Ground-state bootstrap of a Kerr oscillator with one- and three-photon driving

A bosonic mode a has, with no cut-off on the number of quanta,
  H = a†²a² − a†a + 0.5(a† + a) − 0.25(a†³ + a³).
Bound its lowest eigenvalue E₀ on both sides.

Bounds, including derived ones, are rounded outwards (lower ones down, upper ones up). Widths and growth factors come from the printed numbers, and keep two significant digits.

Means are taken in a ground state, averaged over complex conjugation, so they are real. The equation of motion is
  [a, H] = 2a†a² − 0.75a†² − a + 0.5
For y(m, n) = ⟨a†ᵐaⁿ⟩, stationarity is the recursion
  2(m − n) y(m + 1, n + 1) + 0.75n y(m + 2, n − 1) − 0.75m y(m − 1, n + 2) + (m − n)(m + n − 2) y(m, n) + 0.75n(n − 1) y(m + 1, n − 2) − 0.5n y(m, n − 1) + 0.5m y(m − 1, n) − 0.75m(m − 1) y(m − 2, n + 1) + 0.25n(n − 2)(n − 1) y(m, n − 3) − 0.25m(m − 2)(m − 1) y(m − 3, n) = 0
Some of its first cases, as ⟨[O, H]⟩ = 0, are
  O = a: 2⟨a†a²⟩ − 0.75⟨a²⟩ − ⟨a⟩ + 0.5 = 0
  O = a²: 4⟨a†a³⟩ − 1.5⟨a†a²⟩ − 0.5⟨a⟩ = 0
  O = a†a²: 2⟨a†²a³⟩ + 0.75⟨a⁴⟩ − 1.5⟨a†a³⟩ + ⟨a†a²⟩ − 2⟨a²⟩ + ⟨a†a⟩ = 0
  O = a³: 6⟨a†a⁴⟩ − 2.25⟨a†²a²⟩ + 3⟨a³⟩ + 1.5⟨a²⟩ − 4.5⟨a†a⟩ − 1.5 = 0
No operator lowers the ground energy, so ⟨O†[H, O]⟩ ≥ 0:
  O = a: −2⟨a†²a²⟩ + 0.75⟨a³⟩ + ⟨a†a⟩ − 0.5⟨a⟩ ≥ 0
  O = a†: 2⟨a†²a²⟩ − 0.75⟨a³⟩ + 3⟨a†a⟩ + 0.5⟨a⟩ − 1 ≥ 0
  O = a†a: 2.25⟨a³⟩ − 0.5⟨a⟩ ≥ 0
  O = a²: −4⟨a†³a³⟩ + 1.5⟨a†a⁴⟩ + 1.5⟨a³⟩ − ⟨a†a²⟩ ≥ 0
  O = a†²: 4⟨a†³a³⟩ − 1.5⟨a†a⁴⟩ + 24⟨a†²a²⟩ − 4.5⟨a³⟩ + ⟨a†a²⟩ + 24⟨a†a⟩ + 2⟨a⟩ ≥ 0

For a short certificate, H equals −1.99 + v†Gv, where the positive pivots of G's Gaussian elimination show that it is a sum of squares:
  v = (a², a†a, a, a†, 1), G = [0.53, 0, 0.261, −0.25, 0.11; 0, 0.47, −0.2383, −0.0227, −0.923; 0.261, −0.2383, 0.255, −0.11, 0.527; −0.25, −0.0227, −0.11, 0.121, −0.0043; 0.11, −0.923, 0.527, −0.0043, 1.869], pivots ≈ 0.53, 0.47, 0.0056, 0.0015, 0.028
So E₀ ≥ −1.99.

By themselves, squares O†O with O above degree 2 add nothing, since their leading terms can't cancel. They count in the rows that impose both ⟨O†O⟩ ≥ 0 and ⟨O†[H, O]⟩ ≥ 0. The table has the least and greatest ⟨H⟩ that the constraints allow, for all O up to a degree, from exactly checked semidefinite duals. The width between them is relative to 0.603, the best upper bound's gain over the best coherent state, whose energy is about −1.076.

constraints | free moments | lower | upper | width | seconds
squares only | 8 | −1.838 | none | — | 0.02
both, degree 2 | 8 | −1.838 | 0.151 | 3.3 | 0.04
both, degree 3 | 11 | −1.6839 | −1.303 | 0.63 | 0.07
both, degree 4 | 14 | −1.678957139 | −1.6789557 | 2.4×10⁻⁶ | 0.1
both, degree 5 | 17 | −1.678957134 | −1.678957133 | 1.7×10⁻⁹ | 0.2

A trial state with 70 oscillator states gives E₀ ≤ −1.678957133. With constraints left out at degree 4, and a looser tolerance that alone can cost up to 7×10⁻⁹, each bound's distance from the opposite end of the best interval, [−1.678957134, −1.678957133], grows by the factor in brackets:

restriction | lower | upper
O above degree 2 only annihilates | −1.724 (×7.5×10⁶) | −1.140 (×3.8×10⁵)
O above degree 2 has at most one creation operator | −1.67949 (×89000) | −1.67872 (×170)
⟨O†[H, O]⟩ ≥ 0 only to degree 3, stationarity kept | −1.678957182 (×8.2) | −1.678920 (×26)
⟨O†O⟩ only to degree 3 | −1.6811 (×3.6×10⁵) | −1.6741 (×3400)

With ⟨H⟩ at most the trial state's energy, the constraints bound other means, beside uncertified values.

mean of | certified at degree 4 | an optimum with squares only
a†a | [1.19697, 1.19698] | 1.44
a†²a² | [0.64660, 0.64661] | 0.92
a† + a | [−1.54899, −1.54898] | −1.38
a†² + a² | [0.04928, 0.04929] | −0.059

The best coherent state, rounded to a = −0.6 − 0.8i, gives E₀ ≤ −1.068. On the Fock states |0⟩, |1⟩, |2⟩, |4⟩, |5⟩,
  H = [0, 0.5, 0, 0, 0; 0.5, −1, 0.5√2, −0.5√6, 0; 0, 0.5√2, 0, 0, −0.5√15; 0, −0.5√6, 0, 8, 0.5√5; 0, 0, −0.5√15, 0.5√5, 15],
and the vector (−0.3, 1, −0.5, 0.13, −0.07) gives E₀ ≤ −1.668. The ratio ⟨a†²a²⟩/⟨a†a⟩² is in [0.4512, 0.4514], so the number distribution is narrower than Poisson's.